Gap of a valence-bond solid of spin 3

An infinite chain repeats the sites A, B, of spins 3, 3. H = Σhᵢ has 3P(5) + P(6) on AB and 3P(3) + 2P(4) + 3P(5) + P(6) on BA, where P(J) projects two neighbours on total spin J. Bound the bulk gap Δ.

All bounds are rounded outwards (lower ones down, upper ones up). The percentage width comes from the printed bounds, as does the percentage after “at least”, which is rounded down.

The ground state Ω has n = 2, 4 spin-½ singlets on AB, BA, which caps J at 4, 2, and is unique by the AKLT argument. With x = Sᵢ·Sᵢ₊₁:
AB: J = 0, 1, 2, 3, 4, 5, 6 has x = −12, −11, −9, −6, −2, 3, 9, so h = −(x + 12)(x + 11)(x + 9)(x + 6)(x + 2)(16x − 147)/3742200
BA: J = 0, 1, 2, 3, 4, 5, 6 has x = −12, −11, −9, −6, −2, 3, 9, so h = −(x + 12)(x + 11)(x + 9)(193x³ − 2005x² + 2139x + 1962)/3742200

Upper bounds. The single mode ΣuᵢSᵢᶻΩ is orthogonal to Ω. Sᵢᶻ raises a bond's total spin J by at most 1, so the bond costs K|uᵢ − uᵢ₊₁|², with K the product of the top J's probability, the mean squared matrix element and the first penalty. Correlations are ⟨SᵢᶻSⱼᶻ⟩ = (Sᵢ+1)(Sⱼ+1)/3 times −n/(n+2) for each bond between.
bond | J: probability | squared element | K | −n/(n+2)
AB | 0: 3/35, 1: 8/35, 2: 72/245, 3: 9/35, 4: 33/245 | 4 → 5: 10/9 | 22/49 | −1/2
BA | 0: 5/21, 1: 10/21, 2: 2/7 | 2 → 3: 2 | 12/7 | −2/3
For uᵢ = (−1)ⁱ a cell has energy 424/49 and squared norm 112/3, so Δ ≤ 159/686. Optimizing a plane wave that alters Ω's matrix-product tensors on 1, 2 sites (22, 160 parameters, 0.09 s) gives Δ ≤ 0.202, 0.127 at a phase per cell of 0. On 1 site, waves with Sᶻ = 0, 1, 2 give 0.202, 0.202, 0.552.

On three sites the penalized spins of the two bonds overlap by 6j symbols. The lowest sectors of h₁ + h₂ with several states in which both bonds can be penalized:
sites | total spin | bond spins | overlaps | least nonzero level
ABA | 2 | 5 × 3,4,5 | [[√77/21,1/7,1/42]] | (E − 3)(196E³ − 1568E² + 3783E − 2838) = 0, E = 1.587
ABA | 3 | 5,6 × 3,4,5,6 | [[√77/14,17√11/154,3/28,√143/924], [√91/42,3√13/154,√143/924,1/924]] | 0.5666
ABA | 4 | 5,6 × 3,4,5,6 | [[√455/42,13√429/462,23/84,√55/132], [√1001/66,√195/66,√55/132,1/132]] | 0.1017
ABA | 5 | 5,6 × 3,4,5,6 | [[0,2√11/11,1/2,√110/66], [√2002/66,3√10/22,√110/66,1/33]] | 0.8404
ABA | 6 | 5,6 × 3,4,5,6 | [[−√14/6,1/√22,2/3,2√33/33], [√462/33,3√6/11,2√33/33,1/11]] | 242E⁴ − 3146E³ + 13873E² − 24273E + 13918 = 0, E = 1.147
ABA | 7 | 5,6 × 4,5,6 | [[−2√11/11,1/2,√187/22], [2√17/11,√187/22,5/22]] | 121E³ − 1210E² + 3639E − 3134 = 0, E = 1.488
BAB has the same least levels as ABA.
Over all sectors, listed or not, the nonzero levels are at least 0.1017 on ABA and BAB. As H² ≥ Σ(hᵢ + hᵢ₊₁)² − Σhᵢ², and h² is at most its largest weight times h, H² ≥ γH holds with γ, set by AB, equal to 0.1017 + 0.1017 − 3, which is not positive.

Lower bounds. Let εₘ be the least nonzero level of m consecutive terms with open ends. Terms more than 1 apart commute, so their products are ≥ 0, and ‖h‖ ≤ 3. Squaring the block and adding its translates, as Knabe did, then gives Δ ≥ (mεₘ − 3)/(m − 1), which no length below makes positive. More flexibly, a semidefinite program makes Σᵢⱼhᵢhⱼ/(m − |i − j|) − γΣhᵢ/m + Y⊗1 − 1⊗Y ≥ 0 on the block, where Y acts on the excited states of m − 1 terms, within each total spin. Over all translates Y cancels and only distant products are missing, so H² ≥ γH and Δ ≥ γ.
m | largest matrix | εₘ ≥ | its total spin and sites | unknowns in Y | γ | seconds
2 | 7 | 0.1017 | 4, ABA | 6 | fails (≈ −2.1) | 0.07
3 | 33 | 0.0904 | 1, BABA | 182 | fails (≈ −0.30) | 0.4
4 | 189 | 0.1072 | 4, ABABA | 5784 | 0.0347 | 50

What mattered at m = 4. Each version of that inequality is limited by a worst block state (uncertified), whose products at distance 0, 1, … add up to about the best γ, in units of its energy. With Y = 0 it has 16, 34, 34, 16% of its energy on successive terms (averaged over degenerate states), whereas Y forces equal shares, on average over where the block starts.
version | % of its energy in the leading parts of h | products by distance | γ
Y = 0 | AB(5): 46, BA(3): 39, BA(4): 8, AB(6): 6, the rest: 1 | 2.799, −3.600, 0.266, 0.024 | none
no products beyond distance 1 | AB(5): 37, BA(3): 27, BA(4): 19, AB(6): 14, the rest: 3 | 2.514, −3.328 | none
full | AB(5): 39, BA(3): 30, AB(6): 16, BA(4): 14, the rest: 1 | 2.5452, −2.9910, 0.4554, 0.0251 | 0.0347

So 0.0347 ≤ Δ ≤ 0.127, a width of 73% of the upper bound. The bound from the best explicit u above is too high by at least 82%.